7 repelling beads joined by 10 springs

Classical beads a to g move in three dimensions. Each of the springs ab, ae, bc, bf, bg, cd, de, df, ef, fg has the energy r²/2, and each of the 21 pairs of beads adds 1/r², r being their distance. Springs can cross. Enclose the lowest energy E₀.

Bounds are rounded outwards (lower ones down, upper ones up), the best c down, and energies in other dimensions up. Gaps come from the printed bounds.

For any w > 0, 1/r² ≥ m(w) − wr²/2 with m = √(2w), and equality at w = 2/r⁴. Giving each pair a weight w leaves Σ m(w) plus a quadratic form in the positions, with the matrix Ω = L − L(w), where L is the springs' graph Laplacian and L(w) that of the weights. So Ω ⪰ 0 proves E₀ ≥ Σ m(w).

Equal weights. The degrees are 2, 4, 2, 3, 3, 4, 2, and det(λ − L) = λ(λ² − 6λ + 7)²(λ² − 8λ + 13). Its lowest nonzero root, 1.5858, must cover the eigenvalue 7w of L(w), so w = 0.2265 (rounded down) and E₀ ≥ 14.13.

Paths. There are 10, 11 pairs at graph distances D = 1, 2. Try w = c/D⁴. By Cauchy–Schwarz a pair's r² is at most D times the sum of r² along a shortest path, so it loads each spring there by c/D³, shared equally among such paths. The loads, divided by c, are
ab bc: 1 + 3/8 = 1.375
ae bf bg cd de df ef fg: 1 + 2/8 = 1.25
Loads up to 1 keep Ω ⪰ 0, so c ≈ 0.7273. The unrounded c gives m ≈ 1.2060, 0.3015 and E₀ ≥ 15.37. Testing Ω directly allows c = 0.8241, for 16.36.

Free weights. E is convex in the Gram matrix of the beads, so its minimum in 6 dimensions is easy to find, and its unrounded distances give the best w, here rounded down.
pairs | D | r | w | m
ab bc | 1 | 1.372 | 0.564 | 1.0621
ae cd | 1 | 1.316 | 0.666 | 1.1541
bf | 1 | 1.265 | 0.781 | 1.2498
bg | 1 | 1.279 | 0.747 | 1.2223
de | 1 | 1.279 | 0.747 | 1.2223
df ef | 1 | 1.280 | 0.745 | 1.2207
fg | 1 | 1.275 | 0.756 | 1.2296
ac | 2 | 2.202 | 0.085 | 0.4123
ad ce | 2 | 2.133 | 0.0966 | 0.4395
af cf | 2 | 1.827 | 0.179 | 0.5983
ag cg | 2 | 2.293 | 0.0723 | 0.3803
bd be | 2 | 1.792 | 0.193 | 0.6213
dg eg | 2 | 2.390 | 0.0613 | 0.3501
Ω has the diagonal 0.337, 0.958, 0.337, 0.491, 0.491, 0.615, 0.23, and exact elimination finds only the positive pivots 0.337, 0.394, 0.05, 0.009, 0.009, 0.006. So E₀ ≥ 16.989. Weights of 14 digits (<0.01 s) give 17.000528, and with the best of 150 descents in 3D,
17.000528 ≤ E₀ ≤ 17.000529.

Relative to the upper bound, the gap is 17% with equal weights, 9.6% with paths, 3.8% with the best c and under 0.0001% with free weights. The relaxed optimum spans 3 dimensions (numerically), with Σx² = 4.04, 3.24, 2.15 along its principal axes. The best energies found in 1D (27.1448) and in 2D (18.1255) obey the same bound.